Ground state of a quantum graph with one independent loop and six Dirichlet ends

The wires are AB, BC, BD, CE, CF, DG, EH, GI, GJ, HL, IK, JL, DO, EO, HO, IO, JO, LO of length 1. On each, the Hamiltonian is −d²/dx². At an end marked O, ψ = 0. At the vertices A to L, ψ is continuous and its outgoing slopes add up to zero. Bound the lowest level λ₁.

Bounds are rounded outwards (lower ones down, upper ones up), and the tabulated energies are rounded up. Gaps come from the printed bounds.

The total length is 18, and cutting AB, CF or IK would isolate a part from O, so rearrangement onto an interval with one free end gives λ₁ ≥ π²/1296 ≥ 0.00761.

The torsion function w solves −w″ = 1. Its vertex values, named after the vertices, obey Σ(own − neighbour's)/ℓ = Σℓ/2, summed over a vertex's wires, of lengths ℓ:

2A − 2B = 1
−2A + 6B − 2C − 2D = 3
−2B + 6C − 2E − 2F = 3
−2B + 6D − 2G = 3
−2C + 6E − 2H = 3
−2C + 2F = 1
−2D + 6G − 2I − 2J = 3
−2E + 6H − 2L = 3
−2G + 6I − 2K = 3
−2G + 6J − 2L = 3
−2I + 2K = 1
−2H − 2J + 6L = 3

So (A, B, C, D, E, F, G, H, I, J, K, L) = (2641, 2407, 2343, 1535, 1343, 2577, 1496, 984, 1216, 1035, 1450, 907)/468.

wire | ℓ | w, with x from the first end | maximum | ∫w | ∫w²
AB | 1 | 2641/468 − x²/2 | 5.643 at A | 5.4765 | 30.014
BC | 1 | 2407/468 + 85x/234 − x²/2 | 5.209 at x = 85/234 | 5.1581 | 26.609
BD | 1 | 2407/468 − 319x/234 − x²/2 | 5.143 at B | 4.2949 | 18.737
CE | 1 | 781/156 − 383x/234 − x²/2 | 5.006 at C | 4.0214 | 16.553
CF | 1 | 781/156 + x − x²/2 | 5.506 at F | 5.3397 | 28.535
DG | 1 | 1535/468 + 5x/12 − x²/2 | 3.367 at x = 5/12 | 3.3216 | 11.035
EH | 1 | 1343/468 − 125x/468 − x²/2 | 2.870 at E | 2.5694 | 6.652
GI | 1 | 374/117 − 23x/234 − x²/2 | 3.197 at G | 2.9808 | 8.916
GJ | 1 | 374/117 − 227x/468 − x²/2 | 3.197 at G | 2.7874 | 7.852
HL | 1 | 82/39 + 157x/468 − x²/2 | 2.159 at x = 157/468 | 2.1036 | 4.429
IK | 1 | 304/117 + x − x²/2 | 3.098 at K | 2.9316 | 8.617
JL | 1 | 115/52 + 53x/234 − x²/2 | 2.237 at x = 53/234 | 2.1581 | 4.665
DO | 1 | 1535/468 − 1301x/468 − x²/2 | 3.280 at D | 1.7233 | 3.868
EO | 1 | 1343/468 − 1109x/468 − x²/2 | 2.870 at E | 1.5182 | 2.992
HO | 1 | 82/39 − 125x/78 − x²/2 | 82/39 at H | 1.1346 | 1.657
IO | 1 | 304/117 − 491x/234 − x²/2 | 2.598 at I | 1.3825 | 2.475
JO | 1 | 115/52 − 89x/52 − x²/2 | 2.212 at J | 1.1891 | 1.823
LO | 1 | 907/468 − 673x/468 − x²/2 | 1.938 at L | 1.0524 | 1.422

For a positive function, the least value of −w″/w is a lower bound (Barta), so λ₁ ≥ 1/max w ≥ 0.1772. As a trial state, w gives λ₁ ≤ ∫w/∫w² ≈ 51.143/186.85, at most 0.2738.

Grounding one more vertex (ψ = 0 there) gives a lowest level of at most λ₂. The new torsion function peaks at 3.741 for A, 2.602 for B, 2.780 for C, 4.014 for D, 4.321 for E, 3.913 for F, 135/28 for G, 5.176 for H, 21/4 for I, 5.237 for J, 5.459 for K and 5.374 for L. With B grounded it has A = 1/2, C = 3463/1906, D = 2353/1906, E = 1557/953, F = 2208/953, G = 2100/953, H = 1510/953, I = 2003/953, J = 1691/953, K = 4959/1906, L = 3087/1906 and peaks at K, so Barta gives λ₂ ≥ 0.384.

With more digits, the energy of w is 51.1432/186.852 ≈ 0.27371, and its variance is 18/186.852 − 0.27371² ≈ 0.021416. Temple's bound is 0.27371 − 0.021416/(0.384 − 0.27371), so λ₁ ≥ 0.0795, no better than Barta's 0.1772. Each further step solves −v″ = w and replaces w by v. The table gives its energy and variance, and Temple's bound both with λ₂ ≥ 0.384 and with λ₂ ≥ 0.57, which an exact count of levels proves.

step | upper | variance | lower, with 0.384 | with 0.57 | smaller gap/upper | time so far
1 | 0.27372 | 0.021416 | 0.0795 | 0.2014 | 26% | <1 ms
2 | 0.252301 | 0.00141 | 0.2415 | 0.2478 | 1.8% | 3 ms
3 | 0.2493144 | 0.0002121 | 0.24773 | 0.24865 | 0.27% | 6 ms
4 | 0.24882 | 3.65×10⁻⁵ | 0.24854 | 0.24870 | 0.048% | 8 ms